Bounding H² instead of H: a compass model in a field on an open chain of three sites

Each site has a spin ½ with Pauli matrices X, Y, Z, and a string is a product of these. Enclose the lowest eigenvalue E₀ of
  (a) H = −4X₁X₂ − 4Z₂Z₃ − 2Y₁ − Y₂ − 2Y₃
  (b) H = −Z₁Z₂ − X₂X₃ − Z₁ − Z₂ − Z₃
  (c) H = −Z₁Z₂ − X₂X₃ − Z₁ − 2Z₂ − Z₃

Bounds, including intermediate ones, are rounded outwards (lower ones down, upper ones up). Percentages come from the rounded numbers as printed.

(a) A sum Σ aP of mutually anticommuting strings squares to Σ a², so it is at least −√(Σ a²). Splitting the terms into such groups,
  −4X₁X₂ − Y₂ − 4Z₂Z₃ ≥ −√(16 + 1 + 16) = −√33
  −2Y₁ − 2Y₃ ≥ −4 (term by term)
and E₀ ≥ −4 − √33 ≥ −9.7446.

In H², only commuting pairs leave cross terms:
  2(−4X₁X₂)(−2Y₃) = 16X₁X₂Y₃
  2(−4Z₂Z₃)(−2Y₁) = 16Y₁Z₂Z₃
  2(−2Y₁)(−Y₂) = 4Y₁Y₂
  2(−2Y₁)(−2Y₃) = 8Y₁Y₃
  2(−Y₂)(−2Y₃) = 4Y₂Y₃
So H² = 41 + 16X₁X₂Y₃ + 16Y₁Z₂Z₃ + 4Y₁Y₂ + 8Y₁Y₃ + 4Y₂Y₃.

Grouping again,
  16Y₁Z₂Z₃ + 8Y₁Y₃ + 16X₁X₂Y₃ ≤ √(256 + 64 + 256) = 24
  4Y₁Y₂ + 4Y₂Y₃ ≤ 8 (term by term)
Thus H² ≤ 73 and E₀ ≥ −√73 ≥ −8.5441.

Squaring once more helps. B = H² − 41 has B² = 608 − 128Z₁Z₂Y₃ − 128Y₁X₂X₃ + 64Y₂Y₃ + 32Y₁Y₃ + 64Y₁Y₂, where
  −128Y₁X₂X₃ + 32Y₁Y₃ − 128Z₁Z₂Y₃ ≤ √(16384 + 1024 + 16384) = 32√33
  64Y₁Y₂ + 64Y₂Y₃ ≤ 128 (term by term)
so B ≤ 30.3287 and E₀ ≥ −8.4457.

For an upper bound, take the state (unnormalized, with Z = 1 on ↑):
  −4i|↑↑↑⟩ + |↑↑↓⟩ + 4|↑↓↑⟩ + 7i|↑↓↓⟩ + 7|↓↑↑⟩ + 4i|↓↑↓⟩ + i|↓↓↑⟩ − 4|↓↓↓⟩ on sites 1, 2 and 3, with ⟨Y₁⟩ = ⟨Y₃⟩ = 32/41, ⟨Y₂⟩ = 23/41, ⟨X₁X₂⟩ = ⟨Z₂Z₃⟩ = 24/41
This gives ⟨H⟩ = −4·(24/41) − 4·(24/41) − 2·(32/41) − 23/41 − 2·(32/41) = −343/41 ≤ −8.3658.

Hence −8.4457 ≤ E₀ ≤ −8.3658, a gap of 0.96% of the trial energy's depth below the spectrum's mean (at 0). Numerically (uncertified) E₀ ≈ −8.4031, so the lower bound has 53% of the slack.

(b) Grouping the terms,
  −X₂X₃ − Z₃ ≥ −√(1 + 1) = −√2
  −Z₁ − Z₂ − Z₁Z₂ ≥ −3 (term by term)
and E₀ ≥ −3 − √2 ≥ −4.4143.

The cross terms are
  2(−Z₁Z₂)(−Z₁) = 2Z₂
  2(−Z₁Z₂)(−Z₂) = 2Z₁
  2(−Z₁Z₂)(−Z₃) = 2Z₁Z₂Z₃
  2(−X₂X₃)(−Z₁) = 2Z₁X₂X₃
  2(−Z₁)(−Z₂) = 2Z₁Z₂
  2(−Z₁)(−Z₃) = 2Z₁Z₃
  2(−Z₂)(−Z₃) = 2Z₂Z₃
So H² = 5 + 2Z₂ + 2Z₁ + 2Z₁Z₂Z₃ + 2Z₁X₂X₃ + 2Z₁Z₂ + 2Z₁Z₃ + 2Z₂Z₃.

Grouping again,
  2Z₁X₂X₃ + 2Z₁Z₃ ≤ √(4 + 4) = 2√2
  2Z₁ + 2Z₂ + 2Z₁Z₂ + 2Z₂Z₃ + 2Z₁Z₂Z₃ ≤ 10 (term by term)
Thus H² ≤ 15 + 2√2 and E₀ ≥ −4.2224.

For an upper bound, take the state:
  6|↑↑↑⟩ + |↑↓↓⟩ on sites 1, 2 and 3, with ⟨Z₁⟩ = 1, ⟨Z₂⟩ = ⟨Z₃⟩ = ⟨Z₁Z₂⟩ = 35/37, ⟨X₂X₃⟩ = 12/37
This gives ⟨H⟩ = −35/37 − 12/37 − 1 − 35/37 − 35/37 = −154/37 ≤ −4.1621.

Hence −4.2224 ≤ E₀ ≤ −4.1621, a gap of 1.4% of the trial energy's depth below the spectrum's mean (at 0). Numerically E₀ ≈ −4.1623, so the lower bound has over 99% of the slack.

(c) Grouping the terms,
  −2Z₂ − X₂X₃ ≥ −√(4 + 1) = −√5
  −Z₁ − Z₁Z₂ − Z₃ ≥ −3 (term by term)
and E₀ ≥ −3 − √5 ≥ −5.2361.

The cross terms are
  2(−Z₁Z₂)(−Z₁) = 2Z₂
  2(−Z₁Z₂)(−2Z₂) = 4Z₁
  2(−Z₁Z₂)(−Z₃) = 2Z₁Z₂Z₃
  2(−X₂X₃)(−Z₁) = 2Z₁X₂X₃
  2(−Z₁)(−2Z₂) = 4Z₁Z₂
  2(−Z₁)(−Z₃) = 2Z₁Z₃
  2(−2Z₂)(−Z₃) = 4Z₂Z₃
So H² = 8 + 2Z₂ + 4Z₁ + 2Z₁Z₂Z₃ + 2Z₁X₂X₃ + 4Z₁Z₂ + 2Z₁Z₃ + 4Z₂Z₃.

Grouping again,
  4Z₁Z₂ + 2Z₁X₂X₃ ≤ √(16 + 4) = 2√5
  4Z₁ + 2Z₂ + 2Z₁Z₃ + 4Z₂Z₃ + 2Z₁Z₂Z₃ ≤ 14 (term by term)
Thus H² ≤ 22 + 2√5 and E₀ ≥ −5.1452.

For an upper bound, take the state:
  7|↑↑↑⟩ + |↑↓↓⟩ on sites 1, 2 and 3, with ⟨Z₁⟩ = 1, ⟨Z₂⟩ = ⟨Z₃⟩ = ⟨Z₁Z₂⟩ = 24/25, ⟨X₂X₃⟩ = 7/25
This gives ⟨H⟩ = −24/25 − 7/25 − 1 − 2·(24/25) − 24/25 = −5.12.

Hence −5.1452 ≤ E₀ ≤ −5.12, a gap of 0.49% of the trial energy's depth below the spectrum's mean (at 0). Numerically E₀ ≈ −5.1231, so the lower bound has 88% of the slack.